Enclosing the natural occupation numbers of acetylacetone enol

Acetylacetone enol, C₅H₈O₂, has the SMILES C/C(O)=C/C(C)=O, whose order numbers its heavy atoms. Its heavy atoms are held planar, with these (x, y, z) in Å and their images under x → −x: C1 (0, −0.36, −2.53), C2 (0, 0.31, −1.19), O3 (0, 1.63, −1.25), C4 (0, −0.37, 0.01), C5 (0, 0.36, 1.26), C6 (0, −0.41, 2.57), O7 (0, 1.61, 1.29), H on C1 (0, −1.45, −2.43), H on C1 (−0.88, −0.05, −3.10), H on O3 (0, 1.95, −0.29), H on C6 (0, −1.49, 2.43), H on C6 (0.88, −0.12, 3.15). The other hydrogens lie on the outer bisectors, with C–H = 1.09 Å. π means odd in x. Ĥ is the Coulomb Hamiltonian of 8 of its 10 valence π electrons (46 electrons in all are frozen) in 8 orbitals: π₂² π₃² π₄² π₅² of Hartree–Fock (RHF) in cc-pVDZ, and the 4 virtual π combinations closest to the STO-3G space. Its rounded integrals define a finite-basis problem, not the continuum one. Energies are in mEh, with totals counted from E(RHF) = −343.752 Eh. The Fock levels are π₂ −594 (34% each on C6 and H), π₃ −543 (40% on O3), π₄ −496 (47% on O7), π₅ −344 (56% on C4), π₆ 176 (37% on C2), π₇ 349 (31% on C4), π₈ 635 (49% on H) and π₉ 643 (48% on H). Percentages are uncertified weights of orbitals on atoms (all H together) and, below, of vectors in excitations i → a of the RHF determinant (only the largest are listed).

ψ is the lowest of 1764 ¹A′ states (in Cs), and n₁ ≥ … ≥ n₈ are the eigenvalues of its spin-summed one-electron density matrix. Given sharp floors L under its energy and β under the next level, bound them from the energies E and occupations of trial states φ: configuration interaction truncated by excitation rank. Bounds are rounded outwards. Widths are taken from the printed bounds; other table entries, intermediate steps and diagnostics use unrounded values.

As an exception, sums of occupations come from their rounded bounds. The margin (±) from Weyl's inequality is rounded up.

The second ¹A′ level (89% π₅ → π₆), rounded down, is β = 248. A verified Cholesky factorization of Ĥ − β plus a rank-one term proves that only ψ lies below it (this step needs the whole matrix, and is not timed below). A converged Temple bound gives L ≈ −39.792. By Eckart, the angle between φ and ψ has sin²θ ≤ (E − L)/(β − L). Half of any orbital's occupation is a probability, sin²α, and no measurement separates two states by more than their angle, so α moves by at most θ. By min–max this holds for each n_k.

CISD lies 1.3501 above L, so θ ≤ arcsin √(1.3501/287.792) ≈ 0.06855. Its n₅ = 0.0383 has α = 0.1388, so ψ's lies between 2 sin²(0.1388 − θ) and 2 sin²(0.1388 + θ), in [0.009, 0.085]. Its n₄ = 1.9631 has α = 1.4345, so ψ's lies between 2 sin²(1.4345 − θ) and 2 sin²(1.4345 + θ), in [1.917, 1.991]. Weyl's inequality with the trace distance gives only n₅ = 0.0383 ± 0.137, which does not even prove it positive. The last column divides by the uncertified true n₅ = 0.0423.
φ | dimension | ms to find φ | E − L | θ ≤ | true θ (uncertified) | n₄ of φ | of ψ | n₅ of φ | of ψ | width/n₅
RHF | 1 | <0.1 | 39.8 | 0.381 | 0.21 | 2 | [1.723, 2] | 0 | [0, 0.277] | 6.5
CISD | 153 | 1 | 1.35 | 0.0686 | 0.030 | 1.9631 | [1.917, 1.991] | 0.0383 | [0.009, 0.085] | 1.8
CISDT | 569 | 18 | 0.934 | 0.0570 | 0.022 | 1.9619 | [1.924, 1.987] | 0.0395 | [0.014, 0.078] | 1.5
CISDTQ | 1195 | 190 | 0.0111 | 0.00623 | 0.0018 | 1.9592 | [1.9556, 1.9627] | 0.0422 | [0.0387, 0.0459] | 0.17
CISDTQ5 | 1611 | 420 | 0.00531 | 0.00430 | 0.0012 | 1.9592 | [1.9567, 1.9616] | 0.0423 | [0.0398, 0.0448] | 0.12

With CISDTQ5's θ ≤ 0.00430:
occupation | φ's natural orbital | in φ | α | in ψ
n₁ | 94% π₃ | 1.9962 | 1.5270 | [1.9953, 1.9969]
n₂ | 81% π₂ | 1.9911 | 1.5039 | [1.9898, 1.9922]
n₃ | 47% π₄ | 1.9725 | 1.4532 | [1.9704, 1.9745]
n₄ | 57% π₅ | 1.9592 | 1.4274 | [1.9567, 1.9616]
n₅ | 98% π₆ | 0.0423 | 0.1459 | [0.0398, 0.0448]
n₆ | 97% π₇ | 0.0270 | 0.1165 | [0.0250, 0.0291]
n₇ | 93% π₉ | 0.0087 | 0.0659 | [0.0075, 0.0099]
n₈ | 93% π₈ | 0.0032 | 0.0401 | [0.0025, 0.0040]

The weak occupations, from n₅ on, add up to [0.074, 0.088], while 8 less the others gives [0.074, 0.088]. Between 0.02 and 1.98, a common rule for choosing active orbitals, lie n₃ to n₆, and provably no others. Lowering L by 0.1 would widen n₅ to [0.031, 0.054], by 1 to [0.015, 0.083] and by 10 to [0, 0.211].

Varying C2–C4 (moving its two sides rigidly), with new orbitals, CISDTQ5 gives:
C2–C4 | E − L | β − L | θ ≤ | n₄ of φ | of ψ | n₅ of φ | of ψ
1.20 Å | 0.00265 | 325 | 0.00286 | 1.9667 (π₄) | [1.9652, 1.9682] | 0.0337 (π₆) | [0.0322, 0.0352]
1.38 Å | 0.00531 | 288 | 0.00430 | 1.9592 (π₅) | [1.9567, 1.9616] | 0.0423 (π₆) | [0.0398, 0.0448]
1.50 Å | 0.00691 | 256 | 0.00520 | 1.9563 (π₅) | [1.9531, 1.9593] | 0.0446 (π₆) | [0.0415, 0.0478]
1.70 Å | 0.00679 | 208 | 0.00572 | 1.9588 (π₅) | [1.9554, 1.9620] | 0.0398 (π₆) | [0.0366, 0.0431]